Weighted clusters for the spin-1 Heisenberg model on the anisotropic triangular lattice, J = (1, 0.8)

Spins 1 sit on the infinite anisotropic triangular lattice. Its 2D cell has one site (A), and A(0,1) is A shifted by (0,1) cells. Each cell's three bonds form two symmetry classes:
class 1, J₁ = 1: A–A(0,1), A–A(1,−1) (making a connected net)
class 2, J₂ = 0.8: A–A(1,0) (making chains)
H = Σ J Sᵢ·Sⱼ counts each bond once, with ħ = 1. Bound the ground-state energy per site, e.

Bounds are rounded outwards (lower ones down, upper ones up), and a tiny safety margin can shift even round values. Unless stated otherwise, gaps and percentages come from the printed numbers.

Let c₁, c₂ be the means of ⟨S·S⟩ over each class. Then e = 2c₁ + 0.8 c₂. Adding angular momenta shows 4c₁ ≥ −5 on a four-arm star (A, A(0,1), A(0,−1), A(1,−1), A(−1,1)) and 2c₁ + c₂ ≥ −3 on a triangle (A, A(1,0), A(0,1)). Multiplying by 0.1 and 0.8 and summing gives e ≥ −2.9000.

Any state bounds e from above. These repeat a unit along the given cell vectors, perhaps with commuting or disjoint gates on top, so that interval arithmetic can evaluate them on the infinite lattice.
optimized unit | repeated by | e ≤
16 unentangled spins | (4,0) (2,−4) | −1.4142
three spins with 9 commuting gates exp(−iθSᶻSᶻ), one a bond, in local axes | (1,1) (1,−2) | −1.6404
one 10-site and one 6-site cluster | (4,0) (2,−4) | −1.6163
one 10-site and one 6-site cluster joined by four 3-site gates | (4,0) (2,−4) | −1.7003

For Anderson's cluster bound, spread one cell's total couplings, 2 for c₁ and 0.8 for c₂, over the matching terms in a cluster, to make an operator W. Averaged over its symmetry copies, ⟨W⟩ = e in the ground state, so e ≥ λ for its lowest eigenvalue λ. The weights can be tuned, and other terms added with weights that cancel over equivalent places, since neither changes that average. These are six of 36 clusters tried with tuned weights, each the best trade-off of bound and simplicity in its size range, except V, picked as a weaker contrast:
I, a class-2 bond with two of its eight neighbours: A, A(1,0), A(0,1), A(1,−1)
II, A with four of its six neighbours: A, A(−1,1), A(0,1), A(−1,0), A(0,−1)
III, A with its six neighbours: A, A(1,0), A(−1,0), A(0,1), A(0,−1), A(1,−1), A(−1,1)
IV, a triangle with five of its nine neighbours: A, A(1,0), A(0,1), A(1,−1), A(1,1), A(−1,1), A(0,2), A(−1,2)
V, a class-2 bond with two of its eight neighbours and four further sites: A, A(1,0), A(0,1), A(1,−1), A(0,2), A(1,−2), A(−1,2), A(2,−2)
VI, a triangle with seven of its nine neighbours: A, A(1,0), A(0,1), A(1,−1), A(1,1), A(−1,1), A(0,2), A(−1,2), A(0,−1), A(2,−1)

The table has certified lower bounds on e, with the number of free weights in brackets. The gap is from a row's best bound to the best trial state's energy, relative to that energy's magnitude, 1.7003.
cluster | sites | bonds by class | equal weights | tuned weights | added pair terms | added four-site terms | gap | seconds
I | 4 | 4+1 | −2.3001 | none free | none free | none free | 35% | <0.1
II | 5 | 5+2 | −2.4547 | −2.1430 (5) | −2.1266 (10) | −2.1264 (11) | 25% | 0.1
III | 7 | 8+4 | −2.3463 | −1.9518 (2) | −1.9457 (4) | none free | 14% | 0.3
IV | 8 | 10+4 | −2.2254 | −1.9503 (6) | −1.9293 (18) | −1.9201 (59) | 13% | 9
V | 8 | 8+3 | −2.3001 | −2.2366 (2) | −2.1432 (6) | −2.1427 (9) | 26% | 0.6
VI | 10 | 12+6 | −2.1699 | −1.9147 (8) | −1.8885 (32) | not run | 11% | 34
On VI, tuned weights close 54% of the gap from −2.1699 and added pair terms 5.6%. The 7 sites of III beat the 8 of V by 0.197.

Number the sites of VI from 1 to 10. Each row's terms share its weight evenly.
for | terms | equal weight | mean in a ground state of that W | tuned weight
c₁ | 1–3, 2–3 | 1/3 | −0.572 | 0.7
c₁ | 1–4, 2–4 | 1/3 | −0.248 | 0.27
c₁ | 1–6, 2–5 | 1/3 | −1.213 | 0.27
c₁ | 1–9, 2–10 | 1/3 | −1.101 | 0.15
c₁ | 3–7, 3–8 | 1/3 | −0.682 | 0.49
c₁ | 5–7, 6–8 | 1/3 | −1.432 | 0.12
c₂ | 1–2 | 2/15 | −0.644 | 0.2
c₂ | 3–5, 3–6 | 4/15 | 0.044 | 0.39
c₂ | 4–9, 4–10 | 4/15 | −0.919 | 0.12
c₂ | 7–8 | 2/15 | −0.761 | 0.09
Equal weights let c₁ be −1.432 on 5–7 but −0.248 on the equivalent 1–4. Tuning gives these two terms the weights 0.060 and 0.14, and both means become −0.899 in a mixture of the tuned W's lowest states. For total Sᶻ = 0, 1, 2, 3, 4, W's lowest levels are −1.9151, −1.9151, −1.9112, −1.8890, −1.8358, and no other sector goes below the least of them. With these rounded weights, interval Cholesky factorization proves W ≥ −1.9151, so e ≥ −1.9151. The table's −1.9147 comes from a separate certificate, with the weights tuned to seven decimals.

That optimum still tells apart operators that the lattice makes equivalent. Added terms equalize the sets (a), (b) and (c) in turn, each the best of up to four tried, using six of the 24 further free weights.
set | added terms | mean just before its turn | weight
(a) | S·S on 1–7, 2–8 | −0.009 | −0.033
(a) | S·S on 3–9, 3–10 | 0.098 | 0.13
(a) | S·S on 4–5, 4–6 | −0.096 | −0.097
(b) | (S·S)² on 1–2 | 1.241 | 0.01
(b) | (S·S)² on 3–5, 3–6 | 1.248 | 0.043
(b) | (S·S)² on 4–9, 4–10 | 1.156 | −0.027
(b) | (S·S)² on 7–8 | 1.151 | −0.026
(c) | S·S on 4–7, 4–8 | −0.899 | −0.027
(c) | S·S on 7–10, 8–9 | −0.734 | 0.027
The ten earlier weights are now 0.755, 0.15, 0.227, 0.164, 0.593, 0.111, 0.189, 0.456, 0.038, 0.117. With this rounding, W ≥ −1.8984, so e ≥ −1.8984, a gain of 0.0167. With unrounded weights, the three steps bring 66%, 21% and 13% of the gain. The table's −1.8885 comes from a separate certificate, with all 32 free weights tuned to seven decimals.

The best lower bound is the table's entry for VI with added pair terms, whose certificate isn't printed. So −1.8885 ≤ e ≤ −1.7003, which is 0.2861 to 0.4743 below the unentangled state's −1.4142. Diagonalizing 12 sites with periods (3,0) (2,−4) gives an uncertified −1.8420.
uncertified mean | optimum of cluster VI | best trial state | difference × coefficient in e
c₁ | −0.9341 | −0.8452 | 0.1778
c₂ | −0.0254 | −0.0124 | 0.0104
The last column adds up to 0.1882, which is cluster VI's gap.

Retuning cluster IV, without added terms, at other values of J₂ gives these bounds, beside its uncertified means:
J₂ | e ≥ | c₁ | c₂
0.2 | −2.3001 | −1.25 | 1.00
0.4 | −2.1001 | −1.25 | 1.00
0.6 | −1.9621 | −1.07 | 0.29
1 | −2.0393 | −0.68 | −0.68
1.2 | −2.2103 | −0.51 | −1.00
1.6 | −2.6740 | −0.32 | −1.27
Used as a trial state at another J₂, the original ground state has energy e + (c₂)(J₂ − 0.8), which can't be below that row's bound. Since e ≤ −1.7003, J₂ = 1.6 gives c₂ ≥ (−2.6740 + 1.7003)/0.8 ≥ −1.218.